Temple's bound by hand for the lowest S level of charges −3, −2, +12 with masses 1, 1, ∞

Particles 1, 2 and 3 have charges −3, −2, +12 and masses 1, 1, ∞, and move in continuous space. With ħ = 1,
H = p₁²/2 + p₂²/2 − 36/r₁ − 24/r₂ + 6/r₁₂,
where r₁ and r₂ are measured from particle 3.
The S sector has L = 0 and even parity. Its continuum starts at E∞ = −648, the 1s energy of the pair (1, 3). Enclose its lowest level E₁ with a single exponential, relative to the binding energy B = E∞ − E₁.

Bounds are rounded outwards (lower ones down, upper ones up). Gaps and the final percentages come from the printed numbers.

The next level. Removing the positive term 6/r₁₂ lowers the first levels to −936 (1s1s), −720 (1s2s) and −680 (1s3s). On 1s1s and 1s2s, r₁₂ has the matrix D ≈ [0.07717, −0.02069; −0.02069, 0.2542], and by Cauchy–Schwarz 1/r₁₂ is at least the operator that is D⁻¹ on them and 0 elsewhere (Bazley's projection). Adding 6D⁻¹ to their energies gives [−856.5, 6.5; 6.5, −695.9], with eigenvalues −856.8 and −695.6. 1s3s and the higher states stay put, so, rounding down, E₂ ≥ −696. With no level in between, (H − E₁)(H + 696) ≥ 0, which is Temple's E₁ ≥ ⟨H⟩ − σ²/(−696 − ⟨H⟩) for a state with ⟨H⟩ < −696 and variance σ².

An uncorrelated function. Take φ = exp(−35.5r₁ − 22.5r₂), with θᵢ the angle at particle i:
Hφ/φ = −883.25 − 0.5/r₁ − 1.5/r₂ + 6/r₁₂.
Here ⟨1/r₁⟩ = 35.5, ⟨1/r₂⟩ = 22.5 and ⟨1/r₁₂⟩ ≈ 17.0415, so ⟨H⟩ ≈ −883.250 − 17.750 − 33.750 + 102.249 = −832.501, which rounds up to −832.50. Also ⟨1/r₁₂²⟩ ≈ 500.630, ⟨1/r₁²⟩ = 2520.5, ⟨1/(r₁r₁₂)⟩ ≈ 678.546, ⟨1/r₂²⟩ = 1012.5 and ⟨1/(r₂r₁₂)⟩ ≈ 499.516. The covariances of 1/r₁, 1/r₂ and 1/r₁₂ are
[1260, 0, 73.57; 0, 506.3, 116.1; 73.57, 116.1, 210.2].
Weighted by the coefficients in Hφ/φ, the diagonal gives 315 + 1139 + 7567 and the cross terms −2531, so σ² ≈ 6490. Subtracting 6490/136.5 gives −880.1 ≤ E₁ ≤ −832.50.

A correlated function. Take φ = exp(−36r₁ − 23.5r₂ + 1.9r₁₂):
Hφ/φ = −927.735 − 0.5/r₂ + 2.2/r₁₂ + 68.4 cos θ₁ + 44.65 cos θ₂.
Here ⟨1/r₂⟩ ≈ 22.03786, ⟨1/r₁₂⟩ ≈ 16.18433, ⟨cos θ₁⟩ ≈ 0.5023425 and ⟨cos θ₂⟩ ≈ 0.7695460, so ⟨H⟩ ≈ −927.73500 − 11.01893 + 35.60553 + 34.36023 + 34.36023 = −834.42794, which rounds up to −834.427. The covariances of 1/r₂, 1/r₁₂, cos θ₁ and cos θ₂ are
[497.9, 110.9, 3.081, −3.225; 110.9, 185.0, −1.068, −1.636; 3.081, −1.068, 0.2471, −0.04545; −3.225, −1.636, −0.04545, 0.1195].
Weighted by the coefficients in Hφ/φ, the diagonal gives 124.5 + 895.4 + 1156.1 + 238.2 and the cross terms −1231.2, so σ² ≈ 1183. Subtracting 1183/138.427 gives −842.98 ≤ E₁ ≤ −834.427.

For scale, a separate calculation with 91 Hylleraas terms gives −835.5573 ≤ E₁ ≤ −835.5559, whose upper end gives B ≈ 188. These are several choices of exp(−αr₁ − βr₂ + γr₁₂), some tuned on a coarse grid:
choice | α, β, γ | E₁ ≤ | σ² | E₁ ≥ | gap/B
hydrogenic | 36, 24, 0 | −828.86 | 8268 | −891.1 | 0.33
tuned for ⟨H⟩ at γ = 0 | 35, 21, 0 | −833.79 | 7420 | −887.7 | 0.29
tuned for Temple at γ = 0 | 35.5, 22.5, 0 | −832.50 | 6490 | −880.1 | 0.25
tuned for ⟨H⟩ | 35.5, 22, 1.35 | −835.04 | 2254 | −851.26 | 0.086
tuned for Temple | 36, 23.5, 1.9 | −834.427 | 1183 | −842.98 | 0.045
exact cusps | 36, 24, 3 | −833.34 | 2744.3 | −853.33 | 0.11

One more term, ψ = (1 + t f) exp(−36r₁ − 23.5r₂ + 1.9r₁₂), with t chosen for the lower bound:
f | t | E₁ ≤ | σ² | E₁ ≥ | gap/B
r₁₂² | −3.1 | −833.95 | 1037 | −841.47 | 0.040
r₁r₂ cos θ₃ | 9.9 | −834.728 | 756 | −840.18 | 0.029
(r₁ − r₂)² | 1.2 | −834.55 | 1128 | −842.70 | 0.043
r₂² | 8.6 | −835.038 | 1027 | −842.43 | 0.039
The table leaves out f = r₁₂, r₁r₂, r₁, r₂ and (r₁₂ − r₂), each of which removes under 3% of the lower bound's error. For f = r₁r₂ cos θ₃, in Lehmann's form, E₁ ≥ −696 + ‖(H + 696)ψ‖²/⟨ψ|H + 696|ψ⟩ ≈ −696 − (20345 − 74.302t + 3.4268t²)/(138.43 + 0.027543t − 0.0036533t²), which at t = 9.9 is at least −840.18.

Measured from −835.5559, that function's upper bound is 0.44% of B higher and its lower bound 2.5% lower, against 53% without repulsion. Bazley's small matrix itself gives E₁ ≥ −857, which is 11% lower.